Sharing the field among bonds: the XYZ model in a field on an open chain of three sites

Each site has a spin ½ with Pauli matrices X, Y, Z, and a string is a product of these. Enclose the lowest eigenvalue E₀ of
  (a) H = −5X₁X₂ + Y₁Y₂ − 5X₂X₃ + Y₂Y₃ − 2Z₁ − 8Z₂ − 2Z₃
  (b) H = −2X₁X₂ − Y₁Y₂ + Z₁Z₂ − 2X₂X₃ − Y₂Y₃ + Z₂Z₃ − Z₁ − 8Z₂ − Z₃
  (c) H = −4X₁X₂ − Y₁Y₂ − 4X₂X₃ − Y₂Y₃ − 8Z₁ − 6Z₂ − 8Z₃
  (d) H = −3X₁X₂ + 4X₂X₃ + Y₂Y₃ − 3Z₁ − 3Z₂ − Z₃

Bounds are rounded outwards (lower ones down, upper ones up). Percentages come from the rounded numbers as printed.

(a) Giving each term its own lowest eigenvalue, E₀ ≥ −24. On one bond, ZZ = q = ±1 is conserved, so YY = −qXX and the second Z is q times the first. That leaves two anticommuting strings, so xXX + yYY + zZZ with fields −b and −b′ has the lowest level qz − √((x − qy)² + (b + qb′)²), listed below for q = 1 and then −1. Each site's field may be divided among its bonds so as to raise the total. Split H into the left sides of
  −5X₁X₂ + Y₁Y₂ − 2Z₁ − 4Z₂ ≥ min(−√(6² + 6²), −√(4² + 2²)) = −6√2
  −5X₂X₃ + Y₂Y₃ − 4Z₂ − 2Z₃ ≥ −6√2
So E₀ ≥ −12√2 ≥ −16.9706.

For an upper bound, take the state (unnormalized, with Z = 1 on ↑):
  7|↑↑↑⟩ + 2|↑↓↓⟩ + |↓↑↓⟩ + 2|↓↓↑⟩ on sites 1, 2 and 3, with ⟨Z₁⟩ = ⟨Z₃⟩ = 24/29, ⟨Z₂⟩ = 21/29, ⟨X₁X₂⟩ = ⟨X₂X₃⟩ = 16/29, ⟨Y₁Y₂⟩ = ⟨Y₂Y₃⟩ = −12/29
This gives ⟨H⟩ = −5·(16/29) − 12/29 − 5·(16/29) − 12/29 − 2·(24/29) − 8·(21/29) − 2·(24/29) = −448/29 ≤ −15.4482.

Hence −16.9706 ≤ E₀ ≤ −15.4482, a gap of 9.9% of the trial energy's depth below the spectrum's mean (at 0). Numerically (uncertified) E₀ ≈ −15.4796, so the lower bound has 98% of the slack.

(b) Term by term, E₀ ≥ −18. Split H into the left sides of
  −2X₁X₂ − Y₁Y₂ + Z₁Z₂ − Z₁ − 4Z₂ ≥ min(1 − √(1² + 5²), −1 − √(3² + 3²)) = −1 − 3√2
  −2X₂X₃ − Y₂Y₃ + Z₂Z₃ − 4Z₂ − Z₃ ≥ −1 − 3√2
So E₀ ≥ −2 − 6√2 ≥ −10.4853.

For an upper bound, take the state:
  7|↑↑↓⟩ + 3|↑↓↑⟩ + 7|↓↑↑⟩ + |↓↓↓⟩ on sites 1, 2 and 3, with ⟨Z₁⟩ = ⟨Z₃⟩ = 2/27, ⟨Z₂⟩ = 22/27, ⟨X₁X₂⟩ = ⟨X₂X₃⟩ = 14/27, ⟨Y₁Y₂⟩ = ⟨Y₂Y₃⟩ = 7/27, ⟨Z₁Z₂⟩ = ⟨Z₂Z₃⟩ = −2/27
This gives ⟨H⟩ = −2·(14/27) − 7/27 − 2/27 − 2·(14/27) − 7/27 − 2/27 − 2/27 − 8·(22/27) − 2/27 = −254/27 ≤ −9.4074.

Hence −10.4853 ≤ E₀ ≤ −9.4074, a gap of 11% of the trial energy's depth below the spectrum's mean (at 0). Numerically E₀ ≈ −9.4333, so the lower bound has 98% of the slack.

(c) Term by term, E₀ ≥ −32. Split H into the left sides of
  −4X₁X₂ − Y₁Y₂ − 8Z₁ − 3Z₂ ≥ min(−√(3² + 11²), −√(5² + 5²)) = −√130
  −4X₂X₃ − Y₂Y₃ − 3Z₂ − 8Z₃ ≥ −√130
So E₀ ≥ −2√130 ≥ −22.8036.

For an upper bound, start from the state with Z₁ = Z₂ = Z₃ = 1. With c = cos θ and s = sin θ, U = exp(iθG/2) has U†PU = cP + i·sPG if P anticommutes with G. Apply U in turn for
  G = Y₂X₃, c₁ = 40/41, s₁ = −9/41
  G = Y₁X₂, c₂ = 40/41, s₂ = −9/41
Only products of the fixed strings have nonzero means in the starting state, so ⟨X₁X₂⟩ = −s₂ = 9/41, ⟨Y₁Y₂⟩ = c₁s₂ = −360/1681, ⟨X₂X₃⟩ = −s₁ = 9/41, ⟨Y₂Y₃⟩ = s₁c₂ = −360/1681, ⟨Z₁⟩ = c₂ = 40/41, ⟨Z₂⟩ = c₁c₂ = 1600/1681, ⟨Z₃⟩ = c₁ = 40/41. This gives ⟨H⟩ = −4·(9/41) + 360/1681 − 4·(9/41) + 360/1681 − 8·(40/41) − 6·(1600/1681) − 8·(40/41) ≤ −22.6484.

Hence −22.8036 ≤ E₀ ≤ −22.6484, a gap of 0.69% of the trial energy's depth below the spectrum's mean (at 0). Numerically E₀ ≈ −22.6634, so the lower bound has 90% of the slack.

(d) Term by term, E₀ ≥ −15. Split H into the left sides of
  −3X₁X₂ − 3Z₁ ≥ min(−√(3² + 3²), −√(3² + 3²)) = −3√2
  4X₂X₃ + Y₂Y₃ − 3Z₂ − Z₃ ≥ min(−√(3² + 4²), −√(5² + 2²)) = −√29
So E₀ ≥ −3√2 − √29 ≥ −9.6279.

For an upper bound, take the state:
  7|↑↑↓⟩ − 5|↑↓↑⟩ − 2|↓↑↑⟩ + 2|↓↓↓⟩ on sites 1, 2 and 3, with ⟨Z₁⟩ = 33/41, ⟨Z₂⟩ = 12/41, ⟨Z₃⟩ = −12/41, ⟨X₁X₂⟩ = 24/41, ⟨X₂X₃⟩ = −39/41, ⟨Y₂Y₃⟩ = −31/41
This gives ⟨H⟩ = −3·(24/41) + 4·(−39/41) − 31/41 − 3·(33/41) − 3·(12/41) + 12/41 = −382/41 ≤ −9.3170.

Hence −9.6279 ≤ E₀ ≤ −9.3170, a gap of 3.3% of the trial energy's depth below the spectrum's mean (at 0). Numerically E₀ ≈ −9.3581, so the lower bound has 87% of the slack.